Building Bazley's bound for ¹A₁, ³A₁ and ³B₂ in LiH₄⁵⁺ (regular pentagon, R = 1.5 bohr)

Two electrons move in the continuum around fixed nuclei: Li, H(1), H(2), H(3) and H(4) go round a regular pentagon of side R, where R = 1.5. In atomic units Ĥ = h₁ + h₂ + 1/r₁₂, with h = −∇²/2 − 3/r_Li − 1/r_H(1) − 1/r_H(2) − 1/r_H(3) − 1/r_H(4). Energies omit the nuclear repulsion, 3·1/1.5 + 2·3/1.5 + 3·1/2.427 + 2·3/2.427 ≈ 9.708. The point group is C2v, with Li at (0, 0, 0.91), H(1) at (0, 1.21, 0.03) and H(2) at (0, 0.75, −1.40) and the others placed by symmetry. In each of the sectors ¹A₁ (totally symmetric), ³A₁ and ³B₂ (transforming like y), the levels are E₀ ≤ E₁ ≤ …, with each multiplet counted once. Which configurations carry the lower bound on E₀?

Bounds are rounded outwards (lower ones down, upper ones up). Gaps and percentages come from the printed numbers.

The states of h below −1.13 are counted by the eigenvalues above 1 of its Birman–Schwinger kernel. Expanding that in 1925 Sturmians, with a bound on the rest, shows that eigenvalue number 29 is at most 0.985, so there are only 28: 12×a₁ + 7×b₂ + 6×b₁ + 3×a₂. Gaussian orbitals |i⟩ approximate those, and 2×b₂ + 2×b₁ + 4×a₁ + a₂ more, marked °, allow for correlation. Bounds on their residuals prove h ≥ Σ eᵢ|i⟩⟨i| − 1.13(1 − P), where P projects on all 37. These are the main ones used below, with their radius about the centre of charge, their mean inverse distance from each kind of centre (which shows where they sit) and their e:

orbital | √⟨r²⟩ | ⟨1/r_Li⟩ | ⟨1/r_H(1)⟩ | ⟨1/r_H(2)⟩ | e
1a₁ | 1.04 | 2.97 | 0.68 | 0.42 | −6.687
2a₁ | 1.33 | 0.78 | 0.79 | 0.79 | −3.998
1b₂ | 1.47 | 0.75 | 0.95 | 0.55 | −3.647
3a₁ | 1.8 | 0.66 | 0.68 | 0.85 | −2.964
4a₁ | 2.0 | 0.84 | 0.54 | 0.39 | −2.701
2b₂ | 1.9 | 0.61 | 0.58 | 0.76 | −2.633
5a₁ | 2.1 | 0.63 | 0.61 | 0.46 | −2.242
6a₁ | 2.6 | 0.48 | 0.44 | 0.44 | −1.993
3b₂ | 2.7 | 0.47 | 0.52 | 0.40 | −1.893
4b₂ | 2.4 | 0.54 | 0.54 | 0.55 | −1.807
8a₁ | 3.3 | 0.39 | 0.37 | 0.42 | −1.533
11a₁ | 3.9 | 0.37 | 0.36 | 0.29 | −1.320
7b₂ | 4.7 | 0.29 | 0.31 | 0.25 | −1.155
16a₁° | 2.3 | 2.20 | 0.68 | 0.38 | −0.351

Without repulsion a configuration has its bare energy, the sum of its e. A state with an electron outside P is only known to lie above −6.687 − 1.13 = −7.817, a ceiling on every bound from these orbitals. Bazley's projection restores part of the repulsion: by Cauchy–Schwarz, 1/r₁₂ is at least the operator that is (Q r₁₂ Q)⁻¹ on a set Q of configurations and 0 elsewhere, so that replacement lowers every level. A bound is set either by an eigenvalue of the matrix inside Q or by something left outside. Q starts from the lowest configuration. Each later step adds the lowest one outside if that holds the bound down, and otherwise the one that gains most at that step. The first few give a certificate: with their bare energies D on a diagonal and a rounded matrix M ≥ Q r₁₂ Q, completing squares in D + M⁻¹ − x leaves as many negative ones as there are eigenvalues below x. That is done with the exact M⁻¹ and shown rounded, without terms under 0.0005, and rounding M and x can leave it a little below the table's row for the same configurations. The conclusions use each table's last row, and not these short certificates.

¹A₁ has 16·17/2 (a₁⊗a₁) + 9·10/2 (b₂⊗b₂) + 8·9/2 (b₁⊗b₁) + 4·5/2 (a₂⊗a₂) = 227 configurations. From above, 256 correlated Gaussians give −11.6693, which leaves 1.7047 to recover from bare (1a₁)².

added to Q | its bare energy | bound set by | E₀ ≥ | recovered
(1a₁)² | −6.687 − 6.687 = −13.374 | Q's matrix | −12.021 | 79.4%
1a₁ 2a₁ | −6.687 − 3.998 = −10.685 | Q's matrix | −11.998 | 80.7%
1a₁ 3a₁ | −6.687 − 2.964 = −9.651 | Q's matrix | −11.983 | 81.6%
1a₁ 16a₁° | −6.687 − 0.351 = −7.038 | Q's matrix | −11.967 | 82.5%
1a₁ 4a₁ | −6.687 − 2.701 = −9.388 | Q's matrix | −11.952 | 83.4%
1a₁ 5a₁ | −6.687 − 2.242 = −8.929 | Q's matrix | −11.939 | 84.2%
1a₁ 11a₁ | −6.687 − 1.320 = −8.007 | Q's matrix | −11.928 | 84.8%
all 227 |  | Q's matrix | −11.822 | 91.0%

For the first three, with x = −11.986:

rows of M | rows of M⁻¹, to four decimals | diagonal of D + M⁻¹ − x
0.740  −0.174  −0.110 | 1.4066  0.1677  0.1062 | 0.0186
−0.174  1.739  −0.441 | 0.1677  0.6265  0.1369 | 1.9275
−0.110  −0.441  2.153 | 0.1062  0.1369  0.4979 | 2.8329

The quadratic form is about 2.833(v₃ + 0.037v₁ + 0.048v₂)² + 1.921(v₂ + 0.085v₁)² + 0.0008v₁². Outside Q nothing is below 1a₁ 4a₁ at −9.388, so E₀ ≥ −11.986, against the table's −11.983.

³A₁ has 16·15/2 (a₁⊗a₁) + 9·8/2 (b₂⊗b₂) + 8·7/2 (b₁⊗b₁) + 4·3/2 (a₂⊗a₂) = 190 configurations. From above, 256 correlated Gaussians give −10.0746, which leaves 0.6104 to recover from bare 1a₁ 2a₁.

added to Q | its bare energy | bound set by | E₀ ≥ | recovered
1a₁ 2a₁ | −6.687 − 3.998 = −10.685 | Q's matrix | −10.135 | 90.1%
1a₁ 3a₁ | −6.687 − 2.964 = −9.651 | Q's matrix | −10.124 | 91.9%
1a₁ 4a₁ | −6.687 − 2.701 = −9.388 | Q's matrix | −10.119 | 92.7%
2a₁ 4a₁ | −3.998 − 2.701 = −6.699 | Q's matrix | −10.115 | 93.4%
1a₁ 5a₁ | −6.687 − 2.242 = −8.929 | Q's matrix | −10.112 | 93.9%
1a₁ 6a₁ | −6.687 − 1.993 = −8.680 | Q's matrix | −10.110 | 94.2%
1a₁ 8a₁ | −6.687 − 1.533 = −8.220 | Q's matrix | −10.109 | 94.4%
all 190 |  | Q's matrix | −10.091 | 97.3%

For the first three, with x = −10.12:

rows of M | rows of M⁻¹, to four decimals | diagonal of D + M⁻¹ − x
1.819  −0.396  −0.227 | 0.5812  0.1029  0.0720 | 0.0162
−0.396  2.183  0.075 | 0.1029  0.4770  −0.0072 | 0.9460
−0.227  0.075  1.724 | 0.0720  −0.0072  0.5898 | 1.3218

The quadratic form is about 1.322(v₃ + 0.055v₁ − 0.005v₂)² + 0.946(v₂ + 0.109v₁)² + 0.0009v₁². Outside Q nothing is below 1a₁ 5a₁ at −8.929, so E₀ ≥ −10.12, against the table's −10.119.

³B₂ has 16·9 (a₁⊗b₂) + 8·4 (b₁⊗a₂) = 176 configurations. From above, 256 correlated Gaussians give −9.6625, which leaves 0.6715 to recover from bare 1a₁ 1b₂.

added to Q | its bare energy | bound set by | E₀ ≥ | recovered
1a₁ 1b₂ | −6.687 − 3.647 = −10.334 | Q's matrix | −9.734 | 89.4%
1a₁ 2b₂ | −6.687 − 2.633 = −9.320 | Q's matrix | −9.725 | 90.7%
1a₁ 3b₂ | −6.687 − 1.893 = −8.580 | Q's matrix | −9.719 | 91.6%
1b₂ 4a₁ | −3.647 − 2.701 = −6.348 | Q's matrix | −9.715 | 92.2%
1a₁ 4b₂ | −6.687 − 1.807 = −8.494 | Q's matrix | −9.711 | 92.8%
2a₁ 2b₂ | −3.998 − 2.633 = −6.631 | Q's matrix | −9.709 | 93.1%
1a₁ 7b₂ | −6.687 − 1.155 = −7.842 | Q's matrix | −9.707 | 93.4%
all 176 |  | Q's matrix | −9.687 | 96.4%

For the first three, with x = −9.72:

rows of M | rows of M⁻¹, to four decimals | diagonal of D + M⁻¹ − x
1.666  −0.337  0.248 | 0.6257  0.0901  −0.0487 | 0.0117
−0.337  2.170  −0.316 | 0.0901  0.4821  0.0500 | 0.8821
0.248  −0.316  2.602 | −0.0487  0.0500  0.3950 | 1.5350

The quadratic form is about 1.535(v₃ − 0.032v₁ + 0.033v₂)² + 0.880(v₂ + 0.104v₁)² + 0.0006v₁². Outside Q nothing is below 1a₁ 4b₂ at −8.494, so E₀ ≥ −9.72, against the table's −9.719.

Taking out of the full Q every configuration with an orbital of one symmetry lowers the bounds by:

orbitals | ¹A₁ | ³A₁ | ³B₂
a₁ | 1.552 (to bare (1a₁)²) | 0.594 (to bare 1a₁ 2a₁) | 0.647 (to bare 1a₁ 1b₂)
b₂ | 0.015 | 0.003 | 0.647 (to bare 1a₁ 1b₂)
b₁ | 0.018 | 0.002 | 0.003
a₂ | under 0.001 | under 0.001 | 0.003

The full bounds took 44 s. In the vector that attains each (uncertified), the slack comes from the projected repulsion and from replacing h by e. Those two parts reach from the unrounded bound up to that vector's own true energy, and so need not add up to the gap to the Gaussians' upper bound. That gap is also given relative to the ionization energy (the ion's ground energy, from a separate trial function, less this level's upper bound: −6.679 + 11.669 = 4.990 for ¹A₁, −6.679 + 10.074 = 3.395 for ³A₁, −6.679 + 9.662 = 2.983 for ³B₂).

sector | leading weights | true − projected repulsion | ⟨h₁ + h₂⟩ − bare | gap
¹A₁ | (1a₁)² 0.976, 1a₁ 2a₁ 0.012 | 1.6205 − 1.4657 = 0.1548 | 0.0192 | 0.1527 (3.1%)
³A₁ | 1a₁ 2a₁ 0.977, 1a₁ 3a₁ 0.015, 1a₁ 4a₁ 0.0036 | 0.5731 − 0.5663 = 0.0068 | 0.0105 | 0.0164 (0.48%)
³B₂ | 1a₁ 1b₂ 0.978, 1a₁ 2b₂ 0.017, 1a₁ 3b₂ 0.0016 | 0.6340 − 0.6191 = 0.0149 | 0.0121 | 0.0245 (0.82%)